Density-matrix bounds for triplet borylnitrene (H₂BN) as the B–N bond stretches, (6e, 6o)

The model geometry, chosen for the triplet, is planar C2v, with these bond lengths in Å: B–N 1.45; each B–H 1.21. Angle: H1–B–H2 121°. From there B–N is set to r = 1.2, 1.45, 1.7, 2.1, 2.5, 2.9 and 3.6 Å, the pieces moving rigidly. At each point H is the Coulomb Hamiltonian of 6 electrons in the 6 natural orbitals of a ³A₂ CASSCF/cc-pVDZ solution, with 4 inner orbitals (3 a₁, 1 b₂) kept full. This finite model is defined by its integrals in double precision, and its lower bounds say nothing about the continuum.

Orbitals at 1.45 Å (C2v labels; main atomic weights):
1 (a₁): mainly s; N 2s 85%, B 2p 11%
2 (a₁): σ(B–N); N 2p 75%, B 2p 16%
3 (b₂): N 2p
4 (b₁): π(B–N); N 2p 85%, B 2p 14%
5 (a₁): σ*(B–N); B 2p 29%, N 2p 21%, B 2s 20%, non-valence 17%
6 (b₁): π*(B–N); B 2p 57%, N 2p 12%, non-valence 31%

E(r) is H's lowest triplet eigenvalue, in millihartree (mEh) from −80.224 hartree. The correlation energy will mean its depth below Φ, the high-spin determinant of these orbitals with most weight in that state. How do the lower bounds hold up along this path, and what do they prove about its shape?

Energy bounds are rounded outwards (lower ones down, upper ones up). The gaps and percentages that follow come from the printed numbers.

⟨H⟩ is linear in the one- and two-electron density matrices (the moments), so its minimum under conditions that every state obeys is a lower bound, here certified in interval arithmetic. The minimizing moments are called the optimum. With annihilators a, occupations n = a†a and their total N, ⟨B†B⟩ ≥ 0 for any linear combination B of monomials aa (D), a†a† (Q) or a†a (G). For aaa (T1) or a†aa (T2), the three-electron terms cancel in ⟨B†B + BB†⟩ ≥ 0. With S_z = S = 1, the sum rules are ⟨X(N↑ − 4)⟩ = ⟨X(N↓ − 2)⟩ = ⟨XS₊⟩ = 0 for X = 1 or a†a.

Full CI gives the trial state Ψ (³A₂), which is numerically exact, so the gaps below are the lower bounds' own slack.
r | natural occupations | weight of Φ | correlation energy | E ≤
1.2 Å | 1.99 1.99 1.00 1.00 0.01 0.01 | 0.99 | 27.7 | 41.105
1.45 Å | 1.99 1.98 1.00 1.00 0.02 0.01 | 0.98 | 34.4 | −34.382
1.7 Å | 1.99 1.96 1.00 1.00 0.04 0.01 | 0.97 | 41.9 | −21.425
2.1 Å | 1.99 1.88 1.00 1.00 0.12 0.01 | 0.92 | 58.9 | 28.839
2.5 Å | 2.00 1.64 1.00 1.00 0.36 0.00 | 0.76 | 95.6 | 59.281
2.9 Å | 2.00 1.39 1.00 1.00 0.61 0.00 | 0.58 | 143 | 70.206
3.6 Å | 2.00 1.14 1.00 1.00 0.86 0.00 | 0.41 | 214 | 73.993
At 2.9 Å and 3.6 Å, Φ is a poor reference. It may lie well above the Hartree–Fock determinant, which would make the relative gaps there look smaller.

Lower bounds, with each gap as a share of the correlation energy:
r | DQ | DQG | DQG+T1 | DQG+T1+T2
1.2 Å | −8.2 (178%) | 38.62 (9.0%) | 40.834 (0.98%) | 41.100 (0.018%)
1.45 Å | −91.1 (165%) | −37.12 (8.0%) | −34.733 (1.0%) | −34.389 (0.020%)
1.7 Å | −84.9 (151%) | −24.21 (6.6%) | −21.832 (0.97%) | −21.433 (0.019%)
2.1 Å | −16.4 (77%) | 25.86 (5.1%) | 28.436 (0.68%) | 28.832 (0.012%)
2.5 Å | 37.2 (23%) | 56.48 (2.9%) | 58.706 (0.60%) | 59.270 (0.012%)
2.9 Å | 50.44 (14%) | 67.84 (1.7%) | 69.825 (0.27%) | 70.195 (0.0077%)
3.6 Å | 56.47 (8.2%) | 72.102 (0.88%) | 73.787 (0.096%) | 73.984 (0.0042%)
mean seconds | 0.09 | 0.2 | 0.3 | 1.4

Next is the DQG optimum, uncertified. An eigenvalue is the least value of a condition's mean square over B with coefficients of norm 1 (– if above −10⁻⁵).
r | DQG gap | largest difference from Ψ's occupations | T1 eigenvalue | T2 eigenvalue | gap closed by T1
1.2 Å | 2.485 | 0.0043 | −0.0020 | −0.0033 | 89%
1.45 Å | 2.738 | 0.0039 | −0.0027 | −0.0049 | 87%
1.7 Å | 2.785 | 0.0028 | −0.0029 | −0.0055 | 85%
2.1 Å | 2.979 | 0.0033 | −0.0037 | −0.0060 | 86%
2.5 Å | 2.801 | 0.0020 | −0.0034 | −0.0046 | 79%
2.9 Å | 2.366 | 0.0050 | −0.0039 | −0.0048 | 84%
3.6 Å | 1.891 | 0.0051 | −0.0039 | −0.0044 | 89%

At 1.45 Å, Ψ has the leading weights |221100⟩ 0.981, |201120⟩ 0.0049, |211011⟩ 0.0049 (digits are occupations of that point's natural orbitals, in order). The DQG optimum violates T2, for example on orbitals 1 [mainly s], 2 [σ(B–N)], 3 [N 2p], 4 [π(B–N)], 5 [σ*(B–N)] and 6 [π*(B–N)]. Take B₁ = a†₃↓a₂↑a₁↓, B₂ = a†₃↓a₆↑a₄↓ and B₃ = a†₃↑a₅↑a₂↑, with {B₂†, B₃} = 0 (braces are anticommutators).
rounded mean of | Ψ | DQG
{B₁†, B₁} = n₁↓n₂↑(1−n₃↓) + (1−n₁↓)(1−n₂↑)n₃↓ = n₃↓ + n₁↓n₂↑ − n₁↓n₃↓ − n₂↑n₃↓ | 0.9853 | 0.9874
{B₂†, B₂} = (1−n₃↓)n₄↓n₆↑ + n₃↓(1−n₄↓)(1−n₆↑) | 0.0043 | 0.0029
{B₃†, B₃} = n₂↑(1−n₃↑)n₅↑ + (1−n₂↑)n₃↑(1−n₅↑) | 0.0036 | 0.0016
{B₁†, B₂} = [(1−n₃↓) + n₃↓]a†₁↓a†₂↑a₆↑a₄↓ = a†₁↓a†₂↑a₆↑a₄↓ | −0.0397 | −0.0503
{B₁†, B₃} = −[n₂↑ + (1−n₂↑)]a†₁↓a†₃↑a₅↑a₃↓ = −a†₁↓a†₃↑a₅↑a₃↓ | −0.0288 | −0.0364
For B = B₁ + 9B₂ + 9B₃, the last column gives ⟨B†B + BB†⟩ = 0.9874 + 81×0.0029 + 81×0.0016 − 18×0.0503 − 18×0.0364 = −0.2087, against 0.3922 in Ψ. Alone, this 3×3 block gives E ≥ −37.04, closing 2.9% of the gap.

That optimum also violates T1, for example on orbitals 2 [σ(B–N)], 4 [π(B–N)], 5 [σ*(B–N)] and 6 [π*(B–N)]. Take B₁ = a₄↑a₂↓a₂↑ and B₂ = a₆↑a₅↓a₂↑.
rounded mean of | Ψ | DQG
{B₁†, B₁} = n₂↑n₂↓n₄↑ + (1−n₂↑)(1−n₂↓)(1−n₄↑) = 1 − n₂↑ − n₂↓ − n₄↑ + n₂↑n₂↓ + n₂↑n₄↑ + n₂↓n₄↑ | 0.9855 | 0.9836
{B₂†, B₂} = n₂↑n₅↓n₆↑ + (1−n₂↑)(1−n₅↓)(1−n₆↑) | 0.0028 | 0.0019
{B₁†, B₂} = [n₂↑ + (1−n₂↑)]a†₂↓a†₄↑a₆↑a₅↓ = a†₂↓a†₄↑a₆↑a₅↓ | −0.0514 | −0.0527
In the last column the cross term's size exceeds the Cauchy–Schwarz limit √(0.9836×0.0019) = 0.0432. For B = B₁ + 14B₂, ⟨B†B + BB†⟩ = 0.9836 + 196×0.0019 − 28×0.0527 = −0.1196, against 0.0951 in Ψ. Alone, this 2×2 block gives E ≥ −37.07, closing 1.8% of the gap.

At 2.1 Å, where the DQG gap is largest in mEh, Ψ has the leading weights |221100⟩ 0.922, |201120⟩ 0.046, |211110⟩ 0.025. The DQG optimum violates T1, for example on orbitals 1 [N 2s], 4 [N 2pπ] and 6 [outer]. For B = a₆↑a₄↑a₁↓, {B†, B} = n₁↓n₄↑n₆↑ + (1−n₁↓)(1−n₄↑)(1−n₆↑) = 1 − n₁↓ − n₄↑ − n₆↑ + n₁↓n₄↑ + n₁↓n₆↑ + n₄↑n₆↑ has the mean 0.0007 in Ψ, but −0.0018 in that optimum. Alone, this inequality gives E ≥ 26.09, closing 7.7% of the gap.

That optimum also violates T2, for example on orbitals 2 [σ(B–N)], 4 [N 2pπ], 5 [σ*(B–N)] and 6 [outer]. Take B₁ = a†₂↓a₆↑a₅↑ and B₂ = a†₄↓a₆↑a₄↑.
rounded mean of | Ψ | DQG
{B₁†, B₁} = (1−n₂↓)n₅↑n₆↑ + n₂↓(1−n₅↑)(1−n₆↑) = n₂↓ − n₂↓n₅↑ − n₂↓n₆↑ + n₅↑n₆↑ | 0.9218 | 0.9233
{B₂†, B₂} = n₄↑(1−n₄↓)n₆↑ + (1−n₄↑)n₄↓(1−n₆↑) | 0.0067 | 0.0044
{B₁†, B₂} = −[n₆↑ + (1−n₆↑)]a†₄↓a†₅↑a₄↑a₂↓ = −a†₄↓a†₅↑a₄↑a₂↓ | −0.0741 | −0.0785
In the last column the cross term's size exceeds the Cauchy–Schwarz limit √(0.9233×0.0044) = 0.0637. For B = B₁ + 9B₂, ⟨B†B + BB†⟩ = 0.9233 + 81×0.0044 − 18×0.0785 = −0.1333, against 0.1307 in Ψ. Alone, this 2×2 block gives E ≥ 26.00, closing 4.7% of the gap.

At 3.6 Å, Ψ has the leading weights |221100⟩ 0.413, |211110⟩ 0.314, |201120⟩ 0.270. The DQG optimum violates T2, for example on orbitals 1 [N 2s], 2 [σ(B–N)], 3 [N 2pπ], 5 [σ*(B–N)] and 6 [outer N d]. Take B₁ = a†₃↓a₂↑a₁↑, B₂ = a†₅↓a₃↑a₁↑ and B₃ = a†₁↓a₆↑a₁↑.
rounded mean of | Ψ | DQG
{B₁†, B₁} = n₁↑n₂↑(1−n₃↓) + (1−n₁↑)(1−n₂↑)n₃↓ = n₃↓ + n₁↑n₂↑ − n₁↑n₃↓ − n₂↑n₃↓ | 0.5706 | 0.5711
{B₂†, B₂} = n₁↑n₃↑(1−n₅↓) + (1−n₁↑)(1−n₃↑)n₅↓ | 0.5706 | 0.5707
{B₃†, B₃} = n₁↑(1−n₁↓)n₆↑ + (1−n₁↑)n₁↓(1−n₆↑) | 0.0031 | 0.0017
{B₁†, B₂} = −[n₁↑ + (1−n₁↑)]a†₂↑a†₅↓a₃↓a₃↑ = −a†₂↑a†₅↓a₃↓a₃↑ | −0.0010 | −0.0006
{B₁†, B₃} = −[n₁↑ + (1−n₁↑)]a†₁↓a†₂↑a₆↑a₃↓ = −a†₁↓a†₂↑a₆↑a₃↓ | 0.0273 | 0.0310
{B₂†, B₃} = −[n₁↑ + (1−n₁↑)]a†₁↓a†₃↑a₆↑a₅↓ = −a†₁↓a†₃↑a₆↑a₅↓ | −0.0273 | −0.0305
For B = B₁ − B₂ − 13B₃, the last column gives ⟨B†B + BB†⟩ = 0.5711 + 0.5707 + 169×0.0017 + 2×0.0006 − 26×0.0310 − 26×0.0305 = −0.1687, against 0.2475 in Ψ. Alone, this 3×3 block, the better of two tried, gives E ≥ 72.594, closing 26% of the gap.

One point's lower bound and another's upper bound enclose E(3.6 Å) − E(1.45 Å), which the trial energies put at 108.375.
conditions | at least | at most | width over that
DQG | 72.102 − (−34.382) = 106.484 | 73.993 − (−37.12) = 111.113 | 4.3%
DQG+T1 | 73.787 − (−34.382) = 108.169 | 73.993 − (−34.733) = 108.726 | 0.51%
DQG+T1+T2 | 73.984 − (−34.382) = 108.366 | 73.993 − (−34.389) = 108.382 | 0.015%
DQG proves that 1.45 Å is the lowest of these points in this orbital space, whereas DQ cannot rule out 1.7 Å.